The Hartree–Fock weight in indole-5,6-quinone, from energy moments

Indole-5,6-quinone, C₈H₅NO₂, has the SMILES O=C1C=C2C=CNC2=CC1=O, whose order numbers its heavy atoms. It is held planar, with these (y, z) in Å: O1 (−1.39, 3.18), C2 (−0.80, 2.12), C3 (−1.49, 0.83), C4 (−0.76, −0.33), C5 (−1.13, −1.73), C6 (0.02, −2.45), N7 (1.13, −1.62), C8 (0.73, −0.29), C9 (1.47, 0.84), C10 (0.78, 2.13), O11 (1.36, 3.20). Hydrogens lie on the outer bisectors, with C–H = 1.09 Å and N–H = 1.01 Å. Ĥ is the Coulomb Hamiltonian of 8 of its 12 valence π electrons (68 electrons in all are frozen) in 8 orbitals: π₃² π₄² π₅² π₆² of Hartree–Fock (RHF) in 6-31G, and the lowest 4 of the 5 virtual π combinations closest to the STO-3G space. Its rounded integrals define a finite-basis problem, not the continuum one. Energies are in mEh, with totals counted from E(RHF) = −509.758 Eh. The Fock levels are π₃ −514 (30% on O11), π₄ −437 (32% on C4), π₅ −408, π₆ −298 (24% on C3), π₇ 59 (15% on O1), π₈ 214, π₉ 256 (31% on C2) and π₁₀ 309 (27% on C5). Percentages are uncertified weights of orbitals on atoms and, below, of vectors in excitations i → a of the RHF determinant (only the largest are listed).

ψ is the lowest of 1764 ¹A′ states (in Cs), with energy E₀. Bound w = |⟨Φ|ψ⟩|², for the RHF determinant Φ, from its Lanczos coefficients a_k (diagonal) and b_k, which encode its energy moments, and a sharp floor under the second level. Bounds are rounded outwards. Widths are taken from the printed bounds; other table entries, intermediate steps and diagnostics use unrounded values.

As exceptions, (V/D)², the share of the variance and the share of the slack come from the printed numbers.

The second ¹A′ level (87% π₆ → π₇), rounded down, is β = 134. A verified Cholesky factorization of Ĥ − β plus a rank-one term proves that only ψ lies below it (this step needs the whole matrix, and is not timed below). So w is Φ's whole weight below 134. These are the heaviest excitations in ψ, each with the norm V and mean energy D of its part of ĤΦ, and the first-order weight (V/D)² (all uncertified):
excitation | coupling V | energy D | (V/D)² | weight in ψ
π₆² → π₇² | 36 | 391 | 0.0085 | 0.013
π₄ π₆ → π₇² | 25 | 572 | 0.0019 | 0.0049
π₅ π₆ → π₇ π₈ | 34 | 728 | 0.0022 | 0.0044
π₅ π₆ → π₇ π₉ | 35 | 786 | 0.0020 | 0.0041
π₃ π₆ → π₇ π₈ | 33 | 741 | 0.0020 | 0.0037

Their V² make up 11% of the variance, b₁² = 218.69². With a₁ = 0, Cantelli's inequality gives w ≥ 134²/(134² + 218.69²) ≈ 0.272. Next, a₂ = 773.75, so the Ritz values are 386.875 ∓ √(386.875² + 218.69²) = −57.53 and 831.28. As E₀ is below the first, averaging (Ĥ − 831.28)² in Φ gives w ≤ (218.69² + 831.28²)/888.81² ≈ 0.936 (Gauss). For the other side, the pivots of the Lanczos matrix minus β start from d₁ = −134, with d₂ = 773.75 − 134 + 218.69²/134 = 996.7. Closing the chain with a* = β + b₂²/d₂ = 134 + 374.33²/996.7 = 274.6 makes β an eigenvalue, with the levels −96.9, 134 and 1011.3 (Gauss–Radau) and the lowest eigenvector (1, −0.4431, 0.4465). No spectrum with these moments has less weight below β (Chebyshev–Markov–Stieltjes), so w ≥ 1/(1 + 0.4431² + 0.4465²) ≈ 0.716.

Repeating this for 10 steps (13 ms to find a_k and b_k), the lowest levels also enclose E₀ (Lehmann, Ritz). The last column uses the uncertified w = 0.8941:
k | a_k | b_k | d_k | a* | E₀ ≥ | E₀ ≤ | w ≥ | w ≤ | width/(1 − w)
1 | 0 | 219 | −134 | −223 | −356.9 | 0 | 0.272 | 1 | 6.9
2 | 774 | 374 | 997 | 275 | −97.0 | −57.5 | 0.716 | 0.936 | 2.1
3 | 1255 | 566 | 980 | 461 | −73.1 | −65.2 | 0.851 | 0.913 | 0.59
4 | 1448 | 790 | 987 | 766 | −69.5 | −66.9 | 0.880 | 0.905 | 0.24
5 | 1579 | 830 | 814 | 981 | −68.64 | −67.66 | 0.888 | 0.900 | 0.11
6 | 1887 | 837 | 906 | 908 | −68.36 | −67.99 | 0.8915 | 0.8965 | 0.047
7 | 1805 | 808 | 897 | 862 | −68.25 | −68.11 | 0.8929 | 0.8951 | 0.021
8 | 1945 | 919 | 1083 | 914 | −68.203 | −68.152 | 0.89363 | 0.89450 | 0.0082
9 | 2006 | 931 | 1092 | 928 | −68.186 | −68.166 | 0.89392 | 0.89429 | 0.0035
10 | 1820 | 795 | 892 | 843 | −68.1797 | −68.1729 | 0.89403 | 0.89419 | 0.0015

At k = 3, 70% of the slack is in the lower bound, whose spectrum puts 0.083 at 134. The true second level has 3.3×10⁻⁵, and the heaviest excited levels have 0.015 at 176 (32% π₆² → π₇²), 0.011 at 571 (19% π₅ π₆ → π₇ π₈) and 0.0062 at 630 (9.9% π₃² → π₇²), uncertified. Lowering β to 33 or −28 would leave w ≥ 0.732 or 0.349. Knowing E₀ = −68.18 would give Eckart's w ≥ 134/202.18 ≈ 0.662, and Gordon's w ≤ 1/(1 + (68.18/218.69)²) ≈ 0.912, and then [0.865, 0.901] at k = 2, [0.8884, 0.8966] at k = 3 and [0.8921, 0.8950] at k = 4.